Order of two Bloch levels at k = (1/2, 1/2, 0) in a body-centred tetragonal lattice with space group I4₁/amd

A particle in the infinite continuum has H = −∇² + V, with

V = 6 C₁
C₁ = cos 2x sin y sin z + cos x cos 2y cos z

The coordinates are the phases bᵢ·r of the conventional cell's reciprocal basis, so ∇² = ∂x² + ∂y² + 1.5∂z², with energies in units of ħ²b₁²/2m. Reciprocal vectors G = (h, j, l) have integer entries with h + j + l even, and |G|² = h² + j² + 1.5l².

At Bloch vector k = (1/2, 1/2, 0), sector A is even under (x, y, z) → (−x, −y, −z), and odd under (y + π/2, x + 3π/2, −z + π/2). Sector B is even under (y + π/2, x + 3π/2, −z + π/2), and odd under (−y + π/2, −x + 3π/2, z + π/2). Bound their lowest levels, E_A and E_B, and Δ = E_B − E_A.

Bounds are rounded outwards (lower ones down, upper ones up), and each term in a sum's upper bound is rounded up. Percentages, and bounds on Δ for this V, come from the printed numbers.

Term by term V ≥ −(6×2) = −12, and subdividing the cell proves V ≥ v = −8.49.

Sector A has symmetrized waves of kinetic energy 0.5, 2, 2.5, …, of which eight are needed.

function | kinetic energy t | mean square
f₁ = cos(x/2 + y/2) | 0.5 | 1/2
f₂ = cos(3x/2 + y/2 + z) − cos(x/2 + 3y/2 − z) | 4 | 1
f₃ = cos(3x/2 + y/2 − z) + cos(x/2 + 3y/2 + z) | 4 | 1
f₄ = cos(3x/2 − 3y/2 + z) | 6 | 1/2
f₅ = cos(5x/2 − y/2 + z) + cos(x/2 − 5y/2 + z) | 8 | 1
f₆ = cos(5x/2 − y/2 − z) − cos(x/2 − 5y/2 − z) | 8 | 1
f₇ = cos(5x/2 + 3y/2 + z) − cos(3x/2 + 5y/2 − z) | 10 | 1
f₈ = cos(5x/2 + 3y/2 − z) + cos(3x/2 + 5y/2 + z) | 10 | 1

C₁f₁ = −(1/8) f₂ + (1/8) f₃ + (1/4) f₄ + (1/8) f₅ − (1/8) f₆ − (1/8) f₇ + (1/8) f₈
Vf₁ = −0.75 f₂ + 0.75 f₃ + 1.5 f₄ + 0.75 f₅ − 0.75 f₆ − 0.75 f₇ + 0.75 f₈

So f₁ has energy θ = 0.5, and squared couplings (after normalization) w₂ = 0.75²×2 = 1.125, w₃ = 0.75²×2 = 1.125, w₄ = 1.5² = 2.25, w₅ = 0.75²×2 = 1.125, w₆ = 0.75²×2 = 1.125, w₇ = 0.75²×2 = 1.125 and w₈ = 0.75²×2 = 1.125. W = V − v is nonnegative with mean 8.49 in f₁, so Cauchy–Schwarz gives W ≥ |Wf₁⟩⟨Wf₁|/⟨f₁, Wf₁⟩ (Aronszajn). This rank-one term lifts the lowest level of −∇² + v from −7.99 to at least E, for any E between that and the next level, −6.49, at which Σ w/(t + v − E) ≤ 8.49²/(E + 7.99) − 8.49. At E = −6.5 the left side is 2.25/2.01 + 2.25/4.01 + 2.25/6.01 + 2.25/8.01 ≤ 1.120 + 0.562 + 0.375 + 0.281 = 2.338 and the right is at least 39.885, so E_A ≥ −6.5. V averages 0 in f₄, so f₁ + u f₄ has energy (0.5 + 3 u + 6 u²)/(1 + u²), and u = −0.25 gives E_A ≤ 0.12.

Sector B starts at t = 2, 2.5, 4, …, of which eight are needed.

function | t | mean square
g₁ = sin(x/2 − y/2 − z) | 2 | 1/2
g₂ = sin(3x/2 − y/2) − sin(x/2 − 3y/2) | 2.5 | 1
g₃ = sin(5x/2 + y/2) + sin(x/2 + 5y/2) | 6.5 | 1
g₄ = sin(5x/2 − 3y/2) + sin(3x/2 − 5y/2) | 8.5 | 1
g₅ = sin(3x/2 − y/2 + 2z) + sin(x/2 − 3y/2 + 2z) | 8.5 | 1
g₆ = sin(3x/2 + 3y/2) cos 2z | 10.5 | 1/4
g₇ = sin(5x/2 + y/2 − 2z) − sin(x/2 + 5y/2 + 2z) | 12.5 | 1
g₈ = sin(5x/2 − 3y/2 − 2z) − sin(3x/2 − 5y/2 − 2z) | 14.5 | 1

C₁g₁ = (1/8) g₂ − (1/8) g₃ + (1/8) g₄ − (1/8) g₅ + (1/4) g₆ + (1/8) g₇ − (1/8) g₈
Vg₁ = 0.75 g₂ − 0.75 g₃ + 0.75 g₄ − 0.75 g₅ + 1.5 g₆ + 0.75 g₇ − 0.75 g₈

Here θ = 2, and w₂ = 0.75²×2 = 1.125, w₃ = 0.75²×2 = 1.125, w₄ = 0.75²×2 = 1.125, w₅ = 0.75²×2 = 1.125, w₆ = 1.5²/2 = 1.125, w₇ = 0.75²×2 = 1.125 and w₈ = 0.75²×2 = 1.125. Now W has mean 8.49, and E = −6 lies between −6.49 and −5.99. The sum is 1.125/0.01 + 1.125/4.01 + 2.25/6.01 + 1.125/8.01 + 1.125/10.01 + 1.125/12.01 ≤ 112.500 + 0.281 + 0.375 + 0.141 + 0.113 + 0.094 = 113.504, against 8.49²/0.49 − 8.49 ≥ 138.612, so E_B ≥ −6. V averages 0 in g₂, so g₁ + u g₂ has energy (2 + 3 u + 5 u²)/(1 + 2 u²), and u = −0.56 gives E_B ≤ 1.17.

So far −6.12 ≤ Δ ≤ 7.67, which leaves the order open. Now let P project on a sector's n functions of least kinetic energy, listed above or not. Ritz's upper bound ignores the rest. Schur's lower bound keeps the couplings to them, but lowers V to −8.49 among them. Aronszajn's lowers W = V + 8.49 ≥ 0 to WP(PWP)⁻¹PW, and also bounds the second level, which Temple's inequality needs.

sector | n | Ritz (upper) | Schur | Aronszajn | Temple | (upper − best lower)/splitting | time
A | 1 | 0.50 | −6.50 | −6.50 | no bound | 530% | 4 ms
A | 3 | 0.50 | −5.29 | −4.72 | no bound | 395% | 5 ms
A | 7 | −0.42 | −3.17 | −2.46 | no bound | 154% | 5 ms
A | 16 | −0.95 | −1.41 | −1.31 | −5.82 | 27% | 6 ms
A | 37 | −1.106 | −1.160 | −1.156 | −1.962 | 3.8% | 11 ms
A | 85 | −1.1408 | −1.1426 | −1.1425 | −1.1937 | 0.13% | 24 ms
A | 190 | −1.1421866 | −1.1421962 | −1.1421960 | −1.1427247 | 0.00071% | 88 ms
B | 1 | 2.00 | −6.15 | −6.00 | no bound | 606% | 4 ms
B | 4 | 0.83 | −2.60 | −2.50 | no bound | 252% | 4 ms
B | 9 | 0.58 | −1.26 | −0.87 | no bound | 110% | 5 ms
B | 22 | 0.30 | 0.05 | 0.07 | −1.07 | 17% | 7 ms
B | 51 | 0.1846 | 0.1762 | 0.1765 | 0.0700 | 0.61% | 13 ms
B | 117 | 0.17886 | 0.17871 | 0.17871 | 0.17531 | 0.011% | 40 ms
B | 261 | 0.17873747 | 0.17873693 | 0.17873694 | 0.17871399 | 4.0×10⁻⁵% | 0.2 s

Hence 1.32092354 ≤ Δ ≤ 1.32093347, and A is lower. Among all the levels at this k (uncertified), E_A is shared by bands 1 and 2 and E_B is shared by bands 5 and 6.

First-order perturbation theory gives Δ = 1.5. Second order gives 0.5 − 2.25/3.5 − 2.25/5.5 − 2.25/7.5 − 2.25/9.5 ≈ −1.089 for A, which is provably too high, by about 4.0% of |Δ|. For B it gives 2 − 1.125/0.5 − 1.125/4.5 − 2.25/6.5 − 1.125/8.5 − 1.125/10.5 − 1.125/12.5 ≈ −1.176, which is provably too low, by about 103% of |Δ|.

With λV in place of V, the two unrounded second-order sums predict Δ ≈ 1.5 − 1.5869 λ².

λ | predicted | certified Δ
−1 | −0.0869 | [1.32, 1.33]
0.25 | 1.40 | [1.42, 1.43]
0.5 | 1.10 | [1.29, 1.30]
1 | −0.0869 | [1.32, 1.33]
2 | −4.85 | [2.61, 2.62]
4 | −23.9 | [6.35, 6.37]